Lowest level of an undecomino with free and hard walls

· A B ·
C D E F
G H I ·
J · K ·

In the union of these 11 unit squares, a particle has the energy ∫|∇ψ|² + ∮αψ², so that ∂ψ/∂n + αψ = 0 on the boundary. Here α = ∞ (hard, ψ = 0) along the top of C and the right of IK; and α = 0 (free, or Neumann) on every other wall. Bound the lowest eigenvalue λ, in the continuum. Then bound the probabilities of some well-occupied squares.

Bounds, including those on probabilities, are rounded outwards (lower ones down, upper ones up). Gaps and the probabilities' ranges come from the printed bounds.

Along a straight run of squares, the energy per unit probability is at least the lowest level of an interval with the same length and end coefficients.

direction | runs | length | α at the ends | level ≥
along x | AB | 2 | 0, 0 | 0
along x | CDEF | 4 | 0, 0 | 0
along x | GHI | 3 | 0, ∞ | 0.274
along x | J | 1 | 0, 0 | 0
along x | K | 1 | 0, ∞ | 2.467
along y | ADH | 3 | 0, 0 | 0
along y | BEIK | 4 | 0, 0 | 0
along y | CGJ | 3 | 0, ∞ | 0.274
along y | F | 1 | 0, 0 | 0

No square's two runs are cheaper than A's, so slicing gives only λ ≥ 0.

From above, try a piecewise bilinear ψ with these corner values:

 ·  4  4  5  ·
 0  0  4  4  2
 9  8  5  0  3
17 14  4  0  ·
19 20  1  0  ·

Summed over A to K, ∫|∇ψ|² = (64 + 4 + 436 + 172 + 76 + 40 + 322 + 340 + 124 + 118 + 60)/6 = 878/3 and ∫ψ² = (352 + 652 + 868 + 724 + 412 + 196 + 5344 + 2320 + 244 + 11080 + 84)/36 = 5569/9. So λ ≤ 2634/5569 ≤ 0.4730.

Hersch's method gives each shared edge its own number p, and adds p∫ψ² over that edge to the energy on one side and −p∫ψ² on the other, which changes nothing in total. Each square then separates into intervals with these Robin coefficients at their ends (α at walls), and λ is at least the lowest square's level. The table gives each interval's two coefficients and its ground state, with rounded constants and coordinates measured within the square, and adds up the exact levels, each rounded down.

square | x ends: ground state | y ends: ground state | level ≥
A | (0, −0.1): cosh(0.322x) | (0.4, 0): cos(0.593(1−y)) | −0.104 + 0.351 = 0.247
B | (0.1, 0): cos(0.311(1−x)) | (0.15, 0): cos(0.378(1−y)) | 0.096 + 0.142 = 0.238
C | (0, −0.84): cosh(1.07x) | (−0.49, ∞): sin(1.18(1−y)) | −1.137 + 1.382 = 0.245
D | (0.84, 0.06): cos(0.850x − 0.78) | (−0.02, −0.4): cosh(0.690y − 0.029) | 0.722 − 0.477 = 0.245
E | (−0.06, −0.26): cosh(0.583x − 0.10) | (1.08, −0.15): cos(0.762y − 0.96) | −0.340 + 0.580 = 0.240
F | (0.26, 0): cos(0.489(1−x)) | (0, 0): 1 | 0.238
G | (0, 0.17): cos(0.401x) | (−0.26, 0.49): sin(0.309(1−y) + 0.56) | 0.160 + 0.095 = 0.255
H | (−0.17, 0.5): cos(0.469x + 0.35) | (0, 0.02): cos(0.141y) | 0.220 + 0.019 = 0.239
I | (−0.5, ∞): sin(1.17(1−x)) | (1.34, −1.08): sinh(1.05y + 1.1) | 1.358 − 1.099 = 0.259
J | (0, 0): 1 | (0, 0.26): cos(0.489y) | 0.238
K | (0, ∞): cos(πx/2) | (0, −1.34): cosh(1.48y) | 2.467 − 2.206 = 0.261

Hence λ ≥ 0.238, set by B, F and J. Subdividing tightens this. Each row below uses the optimal p on its grid for the lower bound, and Rayleigh–Ritz with piecewise biquadratic functions for the upper one. Graded parts grow as 1:3:5:… from both ends.

parts per side | numbers p | functions | lower | upper | gap/upper | time
1 | 13 | 55 | 0.243 | 0.417 | 42% | 9 ms
2 equal | 70 | 199 | 0.292 | 0.401 | 27% | 20 ms
4 graded | 316 | 751 | 0.335 | 0.384 | 13% | 40 ms
8 graded | 1336 | 2911 | 0.356 | 0.377 | 5.6% | 0.2 s
16 graded | 5488 | 11455 | 0.3651 | 0.3732 | 2.2% | 0.5 s

Add a potential ±v where the ground state has probability P. As a trial state it gives λ(±v) ≤ λ ± vP, so with λ ≤ 0.3732, Hersch's lower bounds on λ(+v) and λ(−v) confine P.

place | v | λ(+v) ≥ | λ(−v) ≥ | proved range of P | best trial state
J | 0.2 | 0.4081 | 0.2859 | 17.4% to 43.7% | 32.6%
G | 0.5 | 0.4227 | 0.2674 | 9.9% to 21.2% | 16.4%
B | 0.5 | 0.3987 | 0.2733 | 5.1% to 20.0% | 10.1%
H | 1 | 0.4311 | 0.2507 | 5.7% to 12.3% | 8.9%